Anticommuting sets for the transverse-field Ising model on a strip of four triangles

Each site has a spin ½ with Pauli matrices X, Y, Z, and a string is a product of these. Enclose the lowest eigenvalue E₀ of
  (a) H = Z₁Z₂ − Z₁Z₃ − Z₂Z₃ − Z₂Z₄ + Z₃Z₄ − Z₃Z₅ − Z₄Z₅ − Z₄Z₆ + Z₅Z₆ − 3X₁ − 3X₂ − 4X₃ − 4X₄ − 3X₅ − 3X₆
  (b) H = −2Z₁Z₂ − 2Z₁Z₃ − Z₂Z₃ − 2Z₂Z₄ − 2Z₃Z₄ − 2Z₃Z₅ − Z₄Z₅ − 2Z₄Z₆ − 2Z₅Z₆ − 4X₁ − 5X₂ − 3X₃ − 3X₄ − 5X₅ − 4X₆

Bounds are rounded outwards (lower ones down, upper ones up). Percentages come from the rounded numbers as printed.

(a) Giving each term its own lowest eigenvalue, E₀ ≥ −29. These terms anticommute:
  Z₁Z₂ with X₁, X₂
  Z₁Z₃ with X₁, X₃
  Z₂Z₃ with X₂, X₃
  Z₂Z₄ with X₂, X₄
  Z₃Z₄ with X₃, X₄
  Z₃Z₅ with X₃, X₅
  Z₄Z₅ with X₄, X₅
  Z₄Z₆ with X₄, X₆
  Z₅Z₆ with X₅, X₆
A sum Σ aP of mutually anticommuting strings squares to Σ a², so it is at least −√(Σ a²). Splitting the terms into such groups,
  −3X₁ + Z₁Z₂ ≥ −√(9 + 1) = −√10
  −3X₂ − Z₂Z₃ ≥ −√(9 + 1) = −√10
  −4X₃ − Z₁Z₃ ≥ −√(16 + 1) = −√17
  −4X₄ − Z₂Z₄ ≥ −√(16 + 1) = −√17
  −3X₅ − Z₃Z₅ ≥ −√(9 + 1) = −√10
  −3X₆ − Z₄Z₆ ≥ −√(9 + 1) = −√10
  Z₃Z₄ − Z₄Z₅ + Z₅Z₆ ≥ −3 (term by term)
and E₀ ≥ −3 − 4√10 − 2√17 ≥ −23.8954.

Putting a = ⟨P⟩ gives Σ⟨P⟩² ≤ 1 on any such set. These inequalities can be added with weights, even where the sets overlap. The weighted sets
  5 × {Z₁Z₂, X₁}
  1 × {Z₁Z₂, X₂}
  3 × {Z₁Z₃, X₁}
  3 × {Z₁Z₃, X₃}
  6 × {Z₂Z₃, X₂}
  1 × {Z₂Z₄, X₂}
  5 × {Z₂Z₄, X₄}
  6 × {Z₃Z₄, X₃}
  2 × {Z₃Z₅, X₃}
  4 × {Z₃Z₅, X₅}
  6 × {Z₄Z₅, X₄}
  6 × {Z₄Z₆, X₆}
  4 × {Z₅Z₆, X₅}
  2 × {Z₅Z₆, X₆}
add up to 6⟨Z₁Z₂⟩² + 6⟨Z₁Z₃⟩² + 6⟨Z₂Z₃⟩² + 6⟨Z₂Z₄⟩² + 6⟨Z₃Z₄⟩² + 6⟨Z₃Z₅⟩² + 6⟨Z₄Z₅⟩² + 6⟨Z₄Z₆⟩² + 6⟨Z₅Z₆⟩² + 8⟨X₁⟩² + 8⟨X₂⟩² + 11⟨X₃⟩² + 11⟨X₄⟩² + 8⟨X₅⟩² + 8⟨X₆⟩² ≤ 54. By Cauchy–Schwarz, with each squared coupling divided by its coefficient in that sum,
  ⟨H⟩² ≤ 54·(1/6 + 1/6 + 1/6 + 1/6 + 1/6 + 1/6 + 1/6 + 1/6 + 1/6 + 9/8 + 9/8 + 16/11 + 16/11 + 9/8 + 9/8) = 5292/11,
so E₀ ≥ −42√33/11 ≥ −21.9338.

For an upper bound, take these blocks side by side (unnormalized, with Z = 1 on ↑):
  4|↑↑↑⟩ + 3|↑↑↓⟩ + 4|↑↓↑⟩ + 4|↑↓↓⟩ + 4|↓↑↑⟩ + 4|↓↑↓⟩ + 3|↓↓↑⟩ + 4|↓↓↓⟩ on sites 1, 2 and 3, with ⟨X₁⟩ = ⟨X₂⟩ = ⟨X₃⟩ = 56/57, ⟨Z₂⟩ = ⟨Z₃⟩ = 0, ⟨Z₁Z₂⟩ = −7/57, ⟨Z₁Z₃⟩ = ⟨Z₂Z₃⟩ = 7/57
  4|↑↑↑⟩ + 4|↑↑↓⟩ + 4|↑↓↑⟩ + 3|↑↓↓⟩ + 3|↓↑↑⟩ + 4|↓↑↓⟩ + 4|↓↓↑⟩ + 4|↓↓↓⟩ on sites 4, 5 and 6, with ⟨X₄⟩ = ⟨X₅⟩ = ⟨X₆⟩ = 56/57, ⟨Z₄⟩ = ⟨Z₅⟩ = 0, ⟨Z₄Z₅⟩ = ⟨Z₄Z₆⟩ = 7/57, ⟨Z₅Z₆⟩ = −7/57
A term's mean is the product of its parts' means in the blocks. This gives ⟨H⟩ = −7/57 − 7/57 − 7/57 − 7/57 − 7/57 − 7/57 − 3·(56/57) − 3·(56/57) − 4·(56/57) − 4·(56/57) − 3·(56/57) − 3·(56/57) = −1162/57 ≤ −20.3859.

Hence −21.9338 ≤ E₀ ≤ −20.3859, a gap of 7.6% of the trial energy's depth below the spectrum's mean (at 0). Numerically (uncertified) E₀ ≈ −20.5606, so the lower bound has 89% of the slack. In the numerical ground state the sets have Σ⟨P⟩² ≈ 0.98, 0.97, 0.98, 0.96, 0.96, 0.97, 0.96, 0.95, 0.96, 0.97, 0.95, 0.98, 0.97, 0.98. Equality in the bound would need, among other things, ⟨Z₃Z₄⟩ ≈ −0.41, ⟨Z₂Z₃⟩ ≈ 0.41 and ⟨Z₄Z₅⟩ ≈ 0.41, where that state has −0.09, 0.09 and 0.09.

(b) Term by term, E₀ ≥ −40. Grouping the terms,
  −4X₁ − 2Z₁Z₂ ≥ −√(16 + 4) = −2√5
  −5X₂ − 2Z₂Z₄ ≥ −√(25 + 4) = −√29
  −3X₃ − 2Z₃Z₄ ≥ −√(9 + 4) = −√13
  −3X₄ − 2Z₄Z₆ ≥ −√(9 + 4) = −√13
  −5X₅ − 2Z₃Z₅ ≥ −√(25 + 4) = −√29
  −4X₆ − 2Z₅Z₆ ≥ −√(16 + 4) = −2√5
  −2Z₁Z₃ − Z₂Z₃ − Z₄Z₅ ≥ −4 (term by term)
and E₀ ≥ −4 − 4√5 − 2√13 − 2√29 ≥ −30.9258.

The weighted sets
  1 × {Z₁Z₂, X₁}
  3 × {Z₁Z₂, X₂}
  4 × {Z₁Z₃, X₁}
  2 × {Z₂Z₃, X₂}
  2 × {Z₂Z₄, X₂}
  2 × {Z₂Z₄, X₄}
  4 × {Z₃Z₄, X₃}
  4 × {Z₃Z₅, X₅}
  2 × {Z₄Z₅, X₄}
  4 × {Z₄Z₆, X₆}
  3 × {Z₅Z₆, X₅}
  1 × {Z₅Z₆, X₆}
add up to 4⟨Z₁Z₂⟩² + 4⟨Z₁Z₃⟩² + 2⟨Z₂Z₃⟩² + 4⟨Z₂Z₄⟩² + 4⟨Z₃Z₄⟩² + 4⟨Z₃Z₅⟩² + 2⟨Z₄Z₅⟩² + 4⟨Z₄Z₆⟩² + 4⟨Z₅Z₆⟩² + 5⟨X₁⟩² + 7⟨X₂⟩² + 4⟨X₃⟩² + 4⟨X₄⟩² + 7⟨X₅⟩² + 5⟨X₆⟩² ≤ 32. By Cauchy–Schwarz,
  ⟨H⟩² ≤ 32·(4/4 + 4/4 + 1/2 + 4/4 + 4/4 + 4/4 + 1/2 + 4/4 + 4/4 + 16/5 + 25/7 + 9/4 + 9/4 + 25/7 + 16/5) = 29168/35,
so E₀ ≥ −28.8682.

For an upper bound, take these blocks side by side:
  2|↑↑⟩ + 3|↑↓⟩ + 3|↓↑⟩ + 6|↓↓⟩ on sites 1 and 2, with ⟨X₁⟩ = ⟨X₂⟩ = 24/29, ⟨Z₁⟩ = ⟨Z₂⟩ = −16/29, ⟨Z₁Z₂⟩ = 11/29
  |↑↑⟩ + 2|↑↓⟩ + 2|↓↑⟩ + 6|↓↓⟩ on sites 3 and 4, with ⟨X₃⟩ = ⟨X₄⟩ = 28/45, ⟨Z₃⟩ = ⟨Z₄⟩ = −7/9, ⟨Z₃Z₄⟩ = 29/45
  2|↑↑⟩ + 3|↑↓⟩ + 3|↓↑⟩ + 6|↓↓⟩ on sites 5 and 6, with ⟨X₅⟩ = ⟨X₆⟩ = 24/29, ⟨Z₅⟩ = ⟨Z₆⟩ = −16/29, ⟨Z₅Z₆⟩ = 11/29
This gives ⟨H⟩ = −2·(11/29) − 2·(−16/29)·(−7/9) − (−16/29)·(−7/9) − 2·(−16/29)·(−7/9) − 2·(29/45) − 2·(−7/9)·(−16/29) − (−7/9)·(−16/29) − 2·(−7/9)·(−16/29) − 2·(11/29) − 4·(24/29) − 5·(24/29) − 3·(28/45) − 3·(28/45) − 5·(24/29) − 4·(24/29) ≤ −25.7272.

Hence −28.8682 ≤ E₀ ≤ −25.7272, a gap of 12% of the trial energy's depth below the spectrum's mean (at 0). Numerically E₀ ≈ −26.7447, so the lower bound has 68% of the slack. In the ground state the sets have Σ⟨P⟩² ≈ 0.89, 0.87, 0.94, 0.90, 0.92, 0.73, 0.85, 0.92, 0.71, 0.94, 0.87, 0.89. Equality in the bound would need, among other things, ⟨Z₁Z₂⟩ ≈ 0.55, ⟨Z₅Z₆⟩ ≈ 0.55 and ⟨Z₂Z₄⟩ ≈ 0.55, where that state has 0.35, 0.35 and 0.41.